Stability against breakup of a biexciton with hole mass 10 and electron mass 1 in a plane

Four point charges move in a continuous plane, with H = Σ pᵢ²/2mᵢ + Σᵢ<ⱼ qᵢqⱼ/rᵢⱼ and ħ = 1. Particles 1 to 4 have charges +1, +1, −1, −1 and masses 10, 10, 1, 1. E is the bottom of the spectrum, at zero total momentum, with identical particles symmetric in space. Labels such as 13 name groups of particles. Is there a bound state, and by how much?

All bounds are rounded outwards (lower ones down, upper ones up), with T and the required −V rounded up. Percentages come from the printed numbers and, except the first trial function's, are rounded down.

By the HVZ theorem the continuum starts at the lowest breakup into two fragments. A trial energy proves binding only against lower bounds on those. A fragment with no attraction counts as 0, and a pair with attraction −g/r and ν = 1/mᵢ + 1/mⱼ has −2g²/ν. Triples are bounded below by a verified local energy (Barta) or by their pairs. Upper bounds come from Gaussians or from their own breakups. Rounded outwards:
13, 14, 23, 24: g = 1, ν = 1.1, energy [−1.8182, −1.8181]
123, 124: [−2.2270, −2.2099], at least 21% below its pair 13
134, 234: [−2.0426, −2.0295], at least 11% below its pair 13

The breakups, up to symmetry, are:
fragments | their charges | energy
13 + 24 | 0, 0 | [−3.6364, −3.6362]
123 + 4 | +1, −1 | [−2.2270, −2.2099]
134 + 2 | −1, +1 | [−2.0426, −2.0295]
12 + 34 | +2, −2 | 0
The lowest is 13 + 24.

A first trial function is exp(−Σ aᵢⱼrᵢⱼ²), with a₁₃ = a₁₄ = a₂₃ = a₂₄ = 0.56 and the rest zero. Its kinetic energy is Σaν ≈ (4 × 0.56 × 1.1) ≈ 2.46. Each ⟨1/r⟩ is √(2π/Ω), where Ω is the pair's resistance in a network of conductances aᵢⱼ: Ω₁₂ = 1.786, Ω₁₃ = Ω₁₄ = Ω₂₃ = Ω₂₄ = 1.339, Ω₃₄ = 1.786. The potential energy is 1.876 − 4 × 2.166 + 1.876 ≈ −4.91. The total, about −2.45, is 33% short of −3.6364.

Sums of such Gaussians, symmetrized and with every aᵢⱼ locally optimized as a random search adds terms, under a growing cap on their widths, give in ball arithmetic the upper bounds U. Margins are relative, and rounded down.
Gaussians | U | margin below −3.6364 | seconds
1 | −3.36 | −7.61% | 0.01
3 | −3.99 | 9.72% | 0.05
8 | −4.18 | 14.9% | 0.2
20 | −4.2229 | 16.1% | 0.8
60 | −4.2296 | 16.3% | 2.3
200 | −4.2299 | 16.3% | 9.2

U first passes −3.6364 with three Gaussians. The system is bound, by at least 0.593. A separate splitting of H into triples gives E ≥ −5.238, so the binding energy is at most 1.61.

In the last trial state (⟨1/r⟩ is rounded so as to raise the energy, and ⟨r⟩ is uncertified):
pairs | qᵢqⱼ | ⟨1/r⟩ | ⟨r⟩ | ⟨r⟩ of the pair alone
12 | +1 | 1.8418 | 0.697 | –
13, 14, 23, 24 | −1 | 3.0133 | 0.649 | 0.550
34 | +1 | 1.7517 | 0.895 | –
Its potential energy is thus V ≤ −8.4597, and its kinetic energy is found to be T ≤ 2.7887/m₁ + 2.7887/m₂ + 1.8362/m₃ + 1.8362/m₄. For other masses the same state, best dilated, gives E ≤ −V²/(4T). That proves binding if it's below each breakup whose fragments don't have opposite charges, since a 1/r tail binds any that do. For example:
change | T | E ≤ | those breakups ≥ | verdict
m₁ × 0.8 | 4.2999 | −4.160 | −3.596 (13 + 24) | bound
m₁ × 1.25 | 4.1744 | −4.286 | −3.671 (13 + 24) | bound
m₃ × 0.8 | 4.6892 | −3.815 | −3.300 (13 + 24) | bound
m₃ × 1.25 | 3.8629 | −4.631 | −4.041 (13 + 24) | bound
m₁ and m₂ × 0.8 | 4.3696 | −4.094 | −3.556 (13 + 24) | bound
m₁ and m₂ × 1.25 | 4.1186 | −4.344 | −3.704 (13 + 24) | bound
m₃ and m₄ × 0.8 | 5.1483 | −3.475 | −2.963 (13 + 24) | bound
m₃ and m₄ × 1.25 | 3.4957 | −5.118 | −4.445 (13 + 24) | bound
At the original masses it's enough that −V ≥ 7.8442 > √(4 × 4.2302 × 3.6364). The repulsions add up to at most 3.594 and can only raise thresholds, so they could all be 17% stronger.